Lowest level of a quantum-well structure with 350 meV barriers

In this cross-section the outer rectangles reach to infinity. The inner columns are 5, 5 and 3 nm wide, and the inner rows, from the top, 8, 6 and 6 nm high.

  1   [2]   3    4    5
  6   [7]  [8]  [9]  10
[11] [12] [13] [14]  15
 16  [17]  18  [19]  20
 21   22   23   24   25

Brackets mark the well material, with V = 0 and effective mass m = 0.067. Elsewhere V = 350 meV and m = 0.1. Bound the lowest level E of −∇·c∇ + V in the plane, where c = (38.1/m) meV·nm², and its binding energy below the continuum of the quantum wells. Where is the coarse lower bound's slack?

Bounds, including those on the binding energy, are rounded outwards (lower ones down, upper ones up). Gaps and binding energies come from the printed bounds.

In meV and nm, c = 568.7 in the well and 381.0 outside. Motion along any one column or row costs at least that line's one-dimensional lowest level ε.

line | well widths | ε ≥
column 1, 6, 11, 16, 21 | 6 nm | 67.4
column 2, 7, 12, 17, 22 | unbounded | 0
column 3, 8, 13, 18, 23 | 14 nm | 19.1
column 4, 9, 14, 19, 24 | 20 nm | 10.5
column 5, 10, 15, 20, 25 | no well | 350
row 1, 2, 3, 4, 5 | 5 nm | 84.8
row 6, 7, 8, 9, 10 | 13 nm | 21.6
row 11, 12, 13, 14, 15 | unbounded | 0
row 16, 17, 18, 19, 20 | 5 nm and 3 nm | 84.8
row 21, 22, 23, 24, 25 | no well | 350

The outermost lines put the continuum's edge between 67.402 and 67.403. With ε as the potential along the other axis, and the smaller c throughout, the adiabatic bound is E ≥ 22.8 by columns and 21.5 by rows. Hard walls around a 13×14 nm rectangle give E ≤ 568.7×365π²/33124 ≤ 61.9, already a bound state.

Hersch's method gives each shared border its own number p, and adds p∫ψ² over that border to the energy on one side and −p∫ψ² on the other, which changes nothing in total. Each rectangle then separates into intervals with these Robin coefficients at their ends (c∂ψ/∂n + pψ = 0), and E is at least the lowest rectangle's level. The table gives each interval's two coefficients and its ground state, with rounded constants and coordinates measured within the rectangle, and adds up the exact levels, each rounded down.

rectangle | x ends: ground state | y ends: ground state | level ≥
1 | (open, −346): exp(0.908x) | (−4, open): exp(−0.0105y) | 350 − 314.3 − 0.1 = 35.6
2 | (346, 162): sin(0.348x + 0.52) | (−140, open): exp(−0.246y) | 68.7 − 34.5 = 34.2
3 | (−162, −22): cosh(0.439(5−x) − 0.13) | (−304, open): exp(−0.798y) | 350 − 73.5 − 242.6 = 33.9
4 | (22, 254): sin(0.394(3−x) + 0.53) | (−378, open): exp(−0.992y) | 350 + 59.1 − 375.1 = 34.0
5 | (−254, open): exp(−0.667x) | (−236, open): exp(−0.619y) | 350 − 169.4 − 146.2 = 34.4
6 | (open, −290): exp(0.761x) | (−188, 4): cosh(0.494(8−y) + 0.021) | 350 − 220.8 − 92.9 = 36.3
7 | (290, −10): sin(0.217x + 0.40) | (−14, 140): sin(0.115(8−y) + 0.44) | 26.8 + 7.5 = 34.3
8 | (10, 98): cos(0.175x − 0.10) | (10, 304): sin(0.171(8−y) + 0.31) | 17.4 + 16.5 = 33.9
9 | (−98, 352): sin(0.170(3−x) + 0.27) | (14, 378): sin(0.180(8−y) + 0.26) | 16.5 + 18.4 = 34.9
10 | (−352, open): exp(−0.924x) | (12, 236): sin(0.182(8−y) + 0.29) | 350 − 325.3 + 12.6 = 37.3
11 | (open, −104): exp(0.183x) | (274, 188): sin(0.305y + 0.56) | −19.1 + 52.9 = 33.8
12 | (104, 2): cos(0.169x − 0.82) | (132, 14): cos(0.177y − 0.92) | 16.2 + 17.7 = 33.9
13 | (−2, 96): cos(0.159x + 0.022) | (284, −10): sin(0.187y + 0.36) | 14.3 + 19.7 = 34.0
14 | (−96, 350): sin(0.176(3−x) + 0.28) | (222, −14): sin(0.169y + 0.41) | 17.5 + 16.3 = 33.8
15 | (−350, open): exp(−0.919x) | (104, −12): sin(0.145y + 0.49) | 350 − 321.6 + 7.9 = 36.3
16 | (open, −212): exp(0.556x) | (72, −274): cosh(0.719y + 0.27) | 350 − 118.0 − 197.2 = 34.8
17 | (212, 188): cos(0.328x − 0.85) | (384, −132): sinh(0.214y + 0.33) | 61.1 − 26.2 = 34.9
18 | (−188, −134): cosh(0.522(5−x) − 0.82) | (78, −284): cosh(0.746y + 0.28) | 350 − 103.8 − 211.8 = 34.4
19 | (134, 332): cos(0.459x − 0.47) | (406, −222): sinh(0.388y + 0.61) | 119.9 − 85.8 = 34.1
20 | (−332, open): exp(−0.871x) | (288, −104): sinh(0.262y + 0.36) | 350 − 289.4 − 26.2 = 34.4
21 | (open, −338): exp(0.887x) | (open, −72): exp(0.189y) | 350 − 299.9 − 13.7 = 36.4
22 | (338, 336): sin(0.443x + 0.46) | (open, −384): exp(1.01y) | 350 + 74.6 − 387.1 = 37.5
23 | (−336, −306): cosh(0.887(5−x) − 1.5) | (open, −78): exp(0.205y) | 350 − 299.7 − 16.0 = 34.3
24 | (306, 192): cos(0.563x − 0.96) | (open, −406): exp(1.07y) | 350 + 120.8 − 432.7 = 38.1
25 | (−192, open): exp(−0.504x) | (open, −288): exp(0.756y) | 350 − 96.8 − 217.8 = 35.4

Hence E ≥ 33.8, set by rectangles 11 and 14. Subdividing tightens this. Each row below uses the optimal p on its grid for the lower bound, and Rayleigh–Ritz with piecewise biquadratic functions for the upper one. Those end in exponential tails.

parts per inner side | per open side | numbers p | lower | upper | gap/binding | time
1 | 1 | 40 | 34.21 | 38.27 | 13% | 10 ms
2 | 2 | 180 | 34.96 | 35.64 | 2.1% | 30 ms
4 | 4 | 760 | 35.26 | 35.44 | 0.56% | 90 ms
8 | 8 | 3120 | 35.374 | 35.418 | 0.14% | 0.5 s
16 | 17 | 13284 | 35.404 | 35.416 | 0.038% | 3.9 s

It binds by 31.986 to 31.999 meV (the table divides by the first), where the adiabatic bound allows 44.7 and the certificate 33.7.

With undivided rectangles, the best p makes all 25 levels equal, and their Lagrange multipliers act as probabilities. On the best trial state the 25 inequalities have a total slack of 35.416 − 34.21 ≈ 1.2. The shares, uncertified, are:

rectangle | multiplier | trial probability | slack
8 | 25.2% | 26.2% | 2.0%
13 | 17.9% | 18.9% | 3.7%
7 | 18.6% | 18.9% | 8.1%
12 | 18.2% | 17.9% | 15.0%
9 | 4.8% | 5.1% | 0.2%
11 | 5.7% | 4.0% | 10.1%
14 | 3.4% | 3.7% | 0.4%
17 | 2.6% | 2.0% | 5.1%
2 | 1.4% | 1.0% | 3.6%
6 | 0.6% | 0.6% | 26.1%
18 | 0.4% | 0.5% | 9.6%
3 | 0.3% | 0.3% | 7.4%
16 | 0.2% | 0.2% | 6.3%
19 | 0.2% | 0.2% | 1.2%
1 | <0.1% | <0.1% | 0.6%
the other ten together | 0.5% | 0.5% | 0.6%